Magnetization steps of spins 1 on a hexagonal cupola

All 18 sites have spin s = 1. H = Σ J Sᵢ·Sⱼ over 30 bonds:
J = 1 on the path 1–2–…–12, the path 13–14–…–18, 1–12, 1–13, 2–13, 3–14, 4–14, 5–15, 6–15, 7–16, 8–16, 9–17, 10–17, 11–18, 12–18, 13–18
Bound the lowest energy E(S) of each total spin. With M the total Sᶻ, which M are provably the ground state's in H − hM?

Bounds on E(S) are rounded outwards (lower ones down, upper ones up), and the largest ε is rounded up. Gaps, steps and percentages come from the printed numbers.

The polarized state has E(18) = 30×1 = 30. A magnon Σ uᵢS⁻ᵢ lowers this by ε if εuᵢ = Σⱼ J sⱼ(uᵢ − uⱼ). Here Σⱼ J sⱼ is 3 on {1…12} and 4 on {13…18}, which leads to ε(ε − 3)²(ε − 5)(ε² − 9ε + 16)(ε³ − 9ε² + 22ε − 9)²(ε³ − 11ε² + 36ε − 33)² = 0. The largest ε is the top root of ε² − 9ε + 16, just under 6.5616. With each spin split into 2s spins 1/2, magnons are bosons whose hard cores and SᶻSᶻ repulsion (J > 0) only raise the energy, so E(18 − k) ≥ 30 − 6.5616k, and ε is the saturation field.

For S = 16, split H − 7M into solvable pieces, whose minima add up to a lower bound. S(A) sums the spins on the sites A, and a ⊗ b → c gives the sizes of two spins and of their sum. M′ is a piece's own M:
  S₁·S₁₂ − 2M′ is least at 1 ⊗ 1 → 1: −1 − 2×1 = −3; likewise S₂·S₃, S₄·S₅, S₆·S₇, S₈·S₉ and S₁₀·S₁₁
  S₁₃·S₁₄ − 2M′ is least at 1 ⊗ 1 → 1: −1 − 2×1 = −3; likewise S₁₃·S₁₈, S₁₄·S₁₅, S₁₅·S₁₆, S₁₆·S₁₇ and S₁₇·S₁₈
  0.5 S(1,2,13)² − 3M′ is least at spin 2: 0.5×6 − 3×2 = −3; likewise S(3,4,14)², S(5,6,15)², S(7,8,16)², S(9,10,17)² and S(11,12,18)²
The pieces' fields total 3 + 2 = 5 on 1…12; 3 + 2×2 = 7 on 13…18. The field missing on single spins costs at most 12×2×1 = 24. Subtract the squares' s(s+1) terms, 18. The sum is −6×3 − 6×3 − 6×3 − 24 − 18 = −96, so at M = S, E(S) ≥ −96 + 7S.

A moment bound minimizes ⟨H⟩ requiring only ⟨O†O⟩ ≥ 0 for spin polynomials O of a given degree, and that S² acts as S(S+1) in the moments used. From degree 2 it also uses two facts about a sector's lowest state: ⟨[H, Sᵢ·Sⱼ×Sₖ]⟩ = 0, and ⟨[O, [H, O]]⟩ ≥ 0 for O = Σ c Sᵢ·Sⱼ. At S = 16 the sizes are 18 (<0.1 s) and 1068 (5 s) moments. Certified bounds on E(S), with the pieces retuned for each S:
S | multiplets | magnons ≥ | pieces ≥ | degree 1 ≥ | degree 2 ≥ | trial ≤
17 | 17 | 23.438 | 23.000 | 3.899 | 23.166 | 23.439
16 | 153 | 16.876 | 16.000 | −1.201 | 16.931 | 17.317
15 | 951 | 10.315 | 9.000 | −6.001 | 11.263 | 11.779
14 | 4539 | 3.753 | 4.000 | −10.501 | 6.111 | 6.778
13 | 17,595 | −2.808 | −1.000 | −14.701 | 1.393 | 2.282
12 | 57,324 | −9.370 | −6.000 | −18.601 | −2.962 | −1.771
11 | 160,548 | −15.932 | −10.000 | −22.201 | −6.982 | −5.568
10 | 392,598 | −22.493 | −14.000 | −25.501 | −10.679 | −9.135
9 | 847,382 | −29.055 | −18.000 | −28.501 | −14.055 | −12.445
8 | 1,626,322 | −35.616 | −22.000 | −31.201 | −17.111 | −15.462
7 | 2,787,966 | −42.178 | −25.500 | −33.601 | −19.846 | −18.195
6 | 4,276,350 | −48.740 | −28.500 | −35.701 | −22.254 | −20.570
5 | 5,860,206 | −55.301 | −30.500 | −37.501 | −24.331 | −22.661
4 | 7,131,024 | −61.863 | −32.500 | −39.001 | −26.069 | −24.465
3 | 7,596,144 | −68.424 | −34.500 | −40.201 | −27.456 | −25.963
2 | 6,857,307 | −74.986 | −36.500 | −41.101 | −28.487 | −27.100
1 | 4,805,595 | −81.548 | −38.000 | −41.701 | −29.155 | −27.945
0 | 1,730,787 | −88.109 | −39.000 | −42.001 | −29.467 | −28.368

Relative to the spectrum's width, about 30 + 28.368 = 58.368, the worst gaps to the trial energies are 102% for magnons (at S = 0), 18% for pieces (at S = 0), 33% for degree 1 (at S = 17) and 2.9% for degree 2 (at S = 6).

M = S is lowest wherever its trial energy − hS is below the lower bound − hS′ of every other spin S′. That proves these steps below saturation:
  M = 16 between h = 17.317 − 11.263 = 6.054 and 23.438 − 17.317 = 6.121
  M = 17 between h = 23.439 − 16.931 = 6.508 and 30 − 23.439 = 6.561
The widest of these, at 8/9 of the full M, spans 1.0% of the saturation field. The table leaves M = 0, 1, 2, 3, 4, 5, 6, 7, 8, 9, 10, 11, 12, 13, 14 and 15 undecided.